Pairing of 6 active electrons in shells of a circular disc: quasi-spin bounds

Above eleven frozen levels, the model keeps four levels at ε = 0, 0.4, 2.3, 2.4 (in model units), with room for Ω = 2, 2, 2, 2 time-reversed pairs. All 6 electrons are paired (seniority 0). With p_j pairs in level j, and S₊ = Σ S_j₊ creating a pair in any state,
H = 0.8 p₂ + 4.6 p₃ + 4.8 p₄ − G S₊S₋, G = 0.3.
Bound the lowest energy E in this sector.

Bounds are rounded outwards (lower ones down, upper ones up), and the terms that go into them to the safe side. Gaps come from the printed numbers, unless stated otherwise.

The levels are quasi-spins 1, 1, 1, 1, with S_j₊S_j₋ = p_j(Ω_j − p_j + 1). The Fermi sea p = (2, 1, 0, 0) gives E ≤ 0.8 − 0.3·(2·1 + 1·2) = −0.4. The total quasi-spin is ≤ 4, so its Casimir gives S₊S₋ ≤ 3·6 = 18 and E ≥ 0.8 − 0.3·18 = −4.6. The state φ that attains 18 fills each level to 3/8, and has energy (3/8)·20.4 − 5.4 ≤ 2.250.

Schur complement. The state φ draws 3 of 8 places without replacement, so its energy variance is (3·5/7)·[89.68/8 − (20.4/8)²] ≤ 10.0875. Orthogonal to φ the quasi-spin is ≤ 3, so S₊S₋ ≤ 2·5 and H ≥ 0.8 − 0.3·10 = −2.2. The lower root of (2.25 − E)(−2.2 − E) = 10.0875 gives E ≥ −3.853.

Cauchy–Schwarz. With weights w = 0.37, 0.37, 0.13, 0.13 of sum 1, S₊S₋ ≤ Σ S_j₊S_j₋/w_j, so H ≥ Σ f_j(p_j) with convex f_j:
f₁ = −(0.3/0.37) p(3 − p), increments −1.622, 0
f₂ = 0.8 p − (0.3/0.37) p(3 − p), increments −0.822, 0.800
f₃ = 4.6 p − (0.3/0.13) p(3 − p), increments −0.015, 4.600
f₄ = 4.8 p − (0.3/0.13) p(3 − p), increments 0.185, 4.800
The 3 smallest increments end at −0.015 (next: 0) and give p = (1, 1, 1, 0), so E ≥ −1.6217 − 0.8217 − 0.0154 + 0 ≥ −2.459.

Two-level pieces. Write H as a sum of three pieces, each with one step of the spectrum and a share of G, so that E is at least the sum of their minima. With q pairs above level k, a piece is tridiagonal in q, for two quasi-spins that Perron–Frobenius makes maximal.
k | piece | quasi-spins | q | lowest ≥
1 | 0.8 q − 0.039 S₊S₋ | 1, 3 | 1 to 3 | 0.4422
2 | 3.8 q − 0.258 S₊S₋ | 2, 2 | 0 to 3 | −2.0871
3 | 0.2 q − 0.003 S₊S₋ | 3, 1 | 0 to 2 | −0.0371
Piece 1 has diagonal (0.488, 1.132, 1.932) and off-diagonal −0.039·(√20, √24). Shifted by −0.4422, its pivots are 0.0458, 0.0256, 0.064 > 0.
Piece 2 has diagonal (−1.548, 1.22, 5.02, 9.852) and off-diagonal −0.258·(√24, 6, √24). Shifted by 2.0871, its pivots are 0.539, 0.344, 0.136, 0.21 > 0.
Piece 3 has diagonal (−0.036, 0.164, 0.376) and off-diagonal −0.003·(√24, √20). Shifted by 0.0371, its pivots are 0.00110, 0.00474, 0.38 > 0.
Summing all three, E ≥ −1.682.

Barta. No off-diagonal element of H is positive, so E is at least the least local energy Hψ/ψ of any ψ > 0. With the amplitude Π x_j^p_j on each placement of the 3 pairs, Hψ/ψ = Σ 2ε_j p_j − G[3 + (Σ p_j/x_j)(Σ (Ω_j − p_j) x_j)]. For x = 1, 0.602, 0.21, 0.203, the five lowest of the 16 fillings p and the highest are
(0, 0, 2, 1): 14 − 0.3·(3 + 14.45·3.407) ≥ −1.670
(2, 1, 0, 0): 0.8 − 0.3·(3 + 3.6612·1.428) ≥ −1.669
(0, 0, 1, 2): 14.2 − 0.3·(3 + 14.6142·3.414) ≥ −1.668
(1, 2, 0, 0): 1.6 − 0.3·(3 + 4.3223·1.826) ≥ −1.668
(0, 2, 1, 0): 6.2 − 0.3·(3 + 8.0842·2.616) ≥ −1.045
(1, 0, 0, 2): 9.6 − 0.3·(3 + 10.8523·2.624) ≥ 0.157
So E ≥ −1.670.

The projected BCS state (S₁₊ + 0.65 S₂₊ + 0.15 S₃₊ + 0.14 S₄₊)³|0⟩/3! has a squared norm of about 1.45, the t³ coefficient of (1 + t)² (1 + 0.4225 t)² (1 + 0.0225 t)² (1 + 0.0196 t)². It has ⟨p⟩ ≈ 1.63, 1.19, 0.0944, 0.0825 and, from unrounded values, Σ 2ε_j⟨p_j⟩ ≤ 1.7861 and ⟨S₊S₋⟩ ≥ 10.40386, so E ≤ 1.7861 − 0.3·10.40386 ≤ −1.3350. Barta's least and greatest local energies Hψ/ψ for a converged ψ > 0 (16 components, 20 ms) give −1.3434 ≤ E ≤ −1.3433, with ⟨p⟩ ≈ 1.64, 1.19, 0.0908, 0.0836. That upper bound is a gain of 0.9433 on the sea, of which this projected state misses 0.88%.

The column G = 0.3 gives the gap from each lower bound above to −1.3433, as a share of that gain. The other two use their own gains, and retuned, unrounded bounds.
method | G = 0.075 | G = 0.3 | G = 1.2 | time
Casimir | 1848% | 345% | 53% | <1 ms
Schur | 3203% | 266% | 9.4% | <1 ms
Cauchy–Schwarz | 542% | 118% | 68% | 40 ms
two-level pieces | 250% | 36% | 1.5% | 40 ms
Barta | 111% | 35% | 3.2% | 20 ms